The transverse-field Ising model on a polyhedron of 8 triangles and 2 quadrilaterals, at Γ = 0.5

With Pauli matrices on 8 sites, H = C − Γ Σ Xᵢ and C = Σ J ZᵢZⱼ over 16 bonds:
J = −1 on 1–2, 1–3, 1–4, 2–3, 2–5, 2–8, 3–4, 3–5, 4–5, 4–7, 4–8, 5–6, 5–7, 6–7, 6–8, 7–8
Bound the lowest energy E₀.

Bounds are rounded outwards (lower ones down, upper ones up), and the values g(b) are rounded down before they are summed. Errors come from the printed bounds.

C is least, −16, in 2 configurations, such as all up. So −16 − 8×0.5 = −20 ≤ E₀ ≤ −16. Give each site half of its bonds' energy, of size at most ½Σ|J|. Xᵢ anticommutes with that, so E₀ ≥ −2×√(0.5² + 1.5²) − 4×√(0.5² + 2²) − 2×√(0.5² + 2.5²) ≥ −16.508.

No off-diagonal element is positive, so E₀ ≥ min Hψ/ψ over configurations, for any ψ > 0 (Barta). Take ψ = r^(C/2) with r = 0.56. If flipping site i raises C by 2bᵢ, then Hψ/ψ = Σ g(bᵢ) with g(b) = −b/2 − 0.5×0.56ᵇ, which is at least −2.528 at b = 5, −2.05 at 4, −1.588 at 3, −1.157 at 2, −0.78 at 1, −0.5 at 0, −0.393 at −1, −0.595 at −2, −1.348 at −3, −3.085 at −4, −6.579 at −5. The worst configuration at each value of C:
C | configurations | down spins of the worst | Hψ/ψ
−16 | 2 | {} | 2g(5) + 4g(4) + 2g(3) ≥ −16.432
−10 | 4 | {1} | g(5) + 2g(4) + 2g(3) + 2g(2) + g(−3) ≥ −13.466
−8 | 8 | {2} | g(5) + g(4) + 2g(3) + 2g(2) + g(1) + g(−4) ≥ −13.933
−6 | 16 | {4} | g(4) + 2g(3) + 3g(2) + g(1) + g(−5) ≥ −16.056
−4 | 20 | {1,6} | 2g(3) + 4g(2) + 2g(−3) ≥ −10.5
−2 | 32 | {2,6} | g(5) + 2g(2) + 2g(1) + g(0) + g(−3) + g(−4) ≥ −11.335
0 | 62 | {1,5} | g(4) + g(2) + 2g(1) + 2g(0) + g(−3) + g(−5) ≥ −13.694
2 | 64 | {2,4} | g(3) + g(2) + g(1) + 2g(0) + g(−1) + g(−4) + g(−5) ≥ −14.582
4 | 28 | {1,2,4,5,6} | 2g(1) + g(0) + 2g(−1) + 2g(−2) + g(−4) ≥ −7.121
6 | 12 | {2,4,7} | g(1) + g(0) + 2g(−1) + 2g(−2) + g(−3) + g(−4) ≥ −7.689
8 | 8 | {2,4,6} | 2g(0) + 2g(−1) + g(−2) + g(−3) + g(−4) + g(−5) ≥ −13.393
So Barta's bound is E₀ ≥ −16.432.

The eigenvector certifies −16.25852 ≤ E₀ ≤ −16.25851. It has mean X ≈ 0.13, and weight ≈ 0.97 on the 2 minima of C. Optimized Barta and Rayleigh bounds, with sizes counted after symmetry, and errors from that upper end relative to the 0.25851 that it gains below −16:
  log ψ ∝ C (1 parameter): −16.415 (61%) and −16.209 (19%)
  a weight per bond (9 parameters): −16.296 (15%) and −16.219 (15%)
  + ZᵢZⱼ at distance 2 (15 parameters): −16.269 (4.1%) and −16.2493 (3.6%)
  + all ZᵢZⱼ (16 parameters): −16.2663 (3.0%) and −16.2500 (3.3%)
  + any function of each bᵢ (24 parameters, 0.1 s): −16.25886 (0.14%) and −16.25836 (0.058%)
Minimizing ⟨H⟩ subject only to ⟨O†O⟩ ≥ 0 needs no enumeration. It gives −16.302 (17%; 52 moments) with O spanned by 1 and single Paulis, −16.302 (17%; 130 moments) with bond ZZ too and −16.25889 (0.15%; 835 moments, 0.7 s) with all bond strings.

The two simple lower bounds at other fields, each retuned:
Γ | anticommutation ≥ | r | Barta ≥ | E₀ ≤
0.25 | −16.13 | 0.49 | −16.14 | −16.06
1 | −17.94 | 0.649 | −17.49 | −17.03
3 | −28.95 | 0.8377 | −27.92 | −26.11
10 | −81.64 | 0.9496 | −81.10 | −80.43